Pair creation of bosons on a graph of six sites and six bonds

The a are boson annihilation operators. Enclose the lowest eigenvalue E₀ of
  (a) H = 7a₁†a₁ + 7a₂†a₂ + 7a₃†a₃ + 7a₄†a₄ + 7a₅†a₅ + 7a₆†a₆ + (2a₁a₂ + 2a₂a₃ + 2a₃a₄ + 2a₃a₅ + 2a₄a₆ + 2a₅a₆ + h.c.)
  (b) H = 15a₁†a₁ + 15a₂†a₂ + 15a₃†a₃ + 15a₄†a₄ + 15a₅†a₅ + 15a₆†a₆ + (4a₁a₂ + 4a₂a₃ + 4a₃a₄ + 4a₃a₅ + 4a₄a₆ + 4a₅a₆ + h.c.)
  (c) H = 16a₁†a₁ + 16a₂†a₂ + 16a₃†a₃ + 16a₄†a₄ + 16a₅†a₅ + 16a₆†a₆ + (3a₁a₂ + 3a₂a₃ + 3a₃a₄ + 3a₃a₅ + 3a₄a₆ + 3a₅a₆ + h.c.)

Bounds are rounded outwards (lower ones down, upper ones up). Percentages come from the rounded numbers as printed.

(a) Write |A|² for A†A, and share each pair term between the squares of its two sites:
  |6a₁ + a₂†|² = 1 + 36a₁†a₁ + a₂†a₂ + (6a₁a₂ + h.c.)
  |a₁† + 6a₂ + a₃†|² = 2 + a₁†a₁ + 36a₂†a₂ + a₃†a₃ + (6a₁a₂ + a₃†a₁ + 6a₂a₃ + h.c.)
  |a₂† + 6a₃ + a₄† + a₅†|² = 3 + a₂†a₂ + 36a₃†a₃ + a₄†a₄ + a₅†a₅ + (6a₂a₃ + a₄†a₂ + a₅†a₂ + 6a₃a₄ + 6a₃a₅ + a₅†a₄ + h.c.)
  |a₃† + 6a₄ + a₆†|² = 2 + a₃†a₃ + 36a₄†a₄ + a₆†a₆ + (6a₃a₄ + a₆†a₃ + 6a₄a₆ + h.c.)
  |a₃† + 6a₅ + a₆†|² = 2 + a₃†a₃ + 36a₅†a₅ + a₆†a₆ + (6a₃a₅ + a₆†a₃ + 6a₅a₆ + h.c.)
  |a₄† + a₅† + 6a₆|² = 2 + a₄†a₄ + a₅†a₅ + 36a₆†a₆ + (a₅†a₄ + 6a₄a₆ + 6a₅a₆ + h.c.)
Subtracting these from H with weights 1/6, 1/6, 1/6, 1/6, 1/6, 1/6 leaves R, where
  6R = −12 + 5a₁†a₁ + 4a₂†a₂ + 3a₃†a₃ + 4a₄†a₄ + 4a₅†a₅ + 4a₆†a₆ − (a₃†a₁ + a₄†a₂ + a₅†a₂ + 2a₆†a₃ + 2a₅†a₄ + h.c.).
Its quadratic part is diagonally dominant, hence nonnegative, so E₀ ≥ −2.

For an upper bound, take (8 − a₁†a₂† − a₂†a₃† − a₃†a₄† − a₃†a₅† − a₄†a₆† − a₅†a₆†)|0⟩. With amplitudes v₀ and vᵢⱼ, pair couplings g and frequencies ω, the energy is 2v₀Σ gᵢⱼvᵢⱼ + Σ (ωᵢ + ωⱼ)vᵢⱼ² over the squared norm. So ⟨H⟩ = [16·(−12) + 14 + 14 + 14 + 14 + 14 + 14]/70 = −54/35 ≤ −1.5428.

Hence −2 ≤ E₀ ≤ −1.5428, a gap of 30% of the trial energy's depth below the vacuum (at 0). Numerically (uncertified) E₀ ≈ −1.8884, so the upper bound has 76% of the slack.

(b) Take
  |7a₁ + a₂†|² = 1 + 49a₁†a₁ + a₂†a₂ + (7a₁a₂ + h.c.)
  |2a₁† + 13a₂ + 2a₃†|² = 8 + 4a₁†a₁ + 169a₂†a₂ + 4a₃†a₃ + (26a₁a₂ + 4a₃†a₁ + 26a₂a₃ + h.c.)
  |2a₂† + 13a₃ + 2a₄† + 2a₅†|² = 12 + 4a₂†a₂ + 169a₃†a₃ + 4a₄†a₄ + 4a₅†a₅ + (26a₂a₃ + 4a₄†a₂ + 4a₅†a₂ + 26a₃a₄ + 26a₃a₅ + 4a₅†a₄ + h.c.)
  |2a₃† + 13a₄ + 2a₆†|² = 8 + 4a₃†a₃ + 169a₄†a₄ + 4a₆†a₆ + (26a₃a₄ + 4a₆†a₃ + 26a₄a₆ + h.c.)
  |a₃† + 7a₅ + a₆†|² = 2 + a₃†a₃ + 49a₅†a₅ + a₆†a₆ + (7a₃a₅ + a₆†a₃ + 7a₅a₆ + h.c.)
  |a₄† + a₅† + 7a₆|² = 2 + a₄†a₄ + a₅†a₅ + 49a₆†a₆ + (a₅†a₄ + 7a₄a₆ + 7a₅a₆ + h.c.)
Subtracting these from H with weights 2/7, 1/13, 1/13, 1/13, 2/7, 2/7 leaves R, where
  91R = −326 + 63a₁†a₁ + 128a₂†a₂ + 100a₃†a₃ + 128a₄†a₄ + 37a₅†a₅ + 37a₆†a₆ − (28a₃†a₁ + 28a₄†a₂ + 28a₅†a₂ + 54a₆†a₃ + 54a₅†a₄ + h.c.).
The quadratic part of 91R is (7/9)|9a₁ − 4a₃|² + (1/37)|−54a₃ + 37a₆|² + (2912/333)|a₃|² + (1/8)|32a₂ − 7a₄ − 7a₅|² + (13/152)|−37a₄ + 19a₅|² + (91/19)|a₄|², so E₀ ≥ −326/91 ≥ −3.5825.

For an upper bound, take (8 − a₁†a₂† − a₂†a₃† − a₃†a₄† − a₃†a₅† − a₄†a₆† − a₅†a₆†)|0⟩. So ⟨H⟩ = [16·(−24) + 30 + 30 + 30 + 30 + 30 + 30]/70 = −102/35 ≤ −2.9142.

Hence −3.5825 ≤ E₀ ≤ −2.9142, a gap of 23% of the trial energy's depth below the vacuum (at 0). Numerically E₀ ≈ −3.4739, so the upper bound has 84% of the slack.

(c) Take
  |10a₁ + a₂†|² = 1 + 100a₁†a₁ + a₂†a₂ + (10a₁a₂ + h.c.)
  |a₁† + 10a₂ + a₃†|² = 2 + a₁†a₁ + 100a₂†a₂ + a₃†a₃ + (10a₁a₂ + a₃†a₁ + 10a₂a₃ + h.c.)
  |a₂† + 10a₃ + a₄† + a₅†|² = 3 + a₂†a₂ + 100a₃†a₃ + a₄†a₄ + a₅†a₅ + (10a₂a₃ + a₄†a₂ + a₅†a₂ + 10a₃a₄ + 10a₃a₅ + a₅†a₄ + h.c.)
  |a₃† + 10a₄ + a₆†|² = 2 + a₃†a₃ + 100a₄†a₄ + a₆†a₆ + (10a₃a₄ + a₆†a₃ + 10a₄a₆ + h.c.)
  |a₃† + 10a₅ + a₆†|² = 2 + a₃†a₃ + 100a₅†a₅ + a₆†a₆ + (10a₃a₅ + a₆†a₃ + 10a₅a₆ + h.c.)
  |a₄† + a₅† + 10a₆|² = 2 + a₄†a₄ + a₅†a₅ + 100a₆†a₆ + (a₅†a₄ + 10a₄a₆ + 10a₅a₆ + h.c.)
Subtracting these from H with weights 3/20, 3/20, 3/20, 3/20, 3/20, 3/20 leaves R, where
  20R = −36 + 17a₁†a₁ + 14a₂†a₂ + 11a₃†a₃ + 14a₄†a₄ + 14a₅†a₅ + 14a₆†a₆ − (3a₃†a₁ + 3a₄†a₂ + 3a₅†a₂ + 6a₆†a₃ + 6a₅†a₄ + h.c.).
Its quadratic part is diagonally dominant, hence nonnegative, so E₀ ≥ −9/5 = −1.8.

For an upper bound, take (11 − a₁†a₂† − a₂†a₃† − a₃†a₄† − a₃†a₅† − a₄†a₆† − a₅†a₆†)|0⟩. So ⟨H⟩ = [22·(−18) + 32 + 32 + 32 + 32 + 32 + 32]/127 = −204/127 ≤ −1.6062.

Hence −1.8 ≤ E₀ ≤ −1.6062, a gap of 12% of the trial energy's depth below the vacuum (at 0). Numerically E₀ ≈ −1.7521, so the upper bound has 75% of the slack.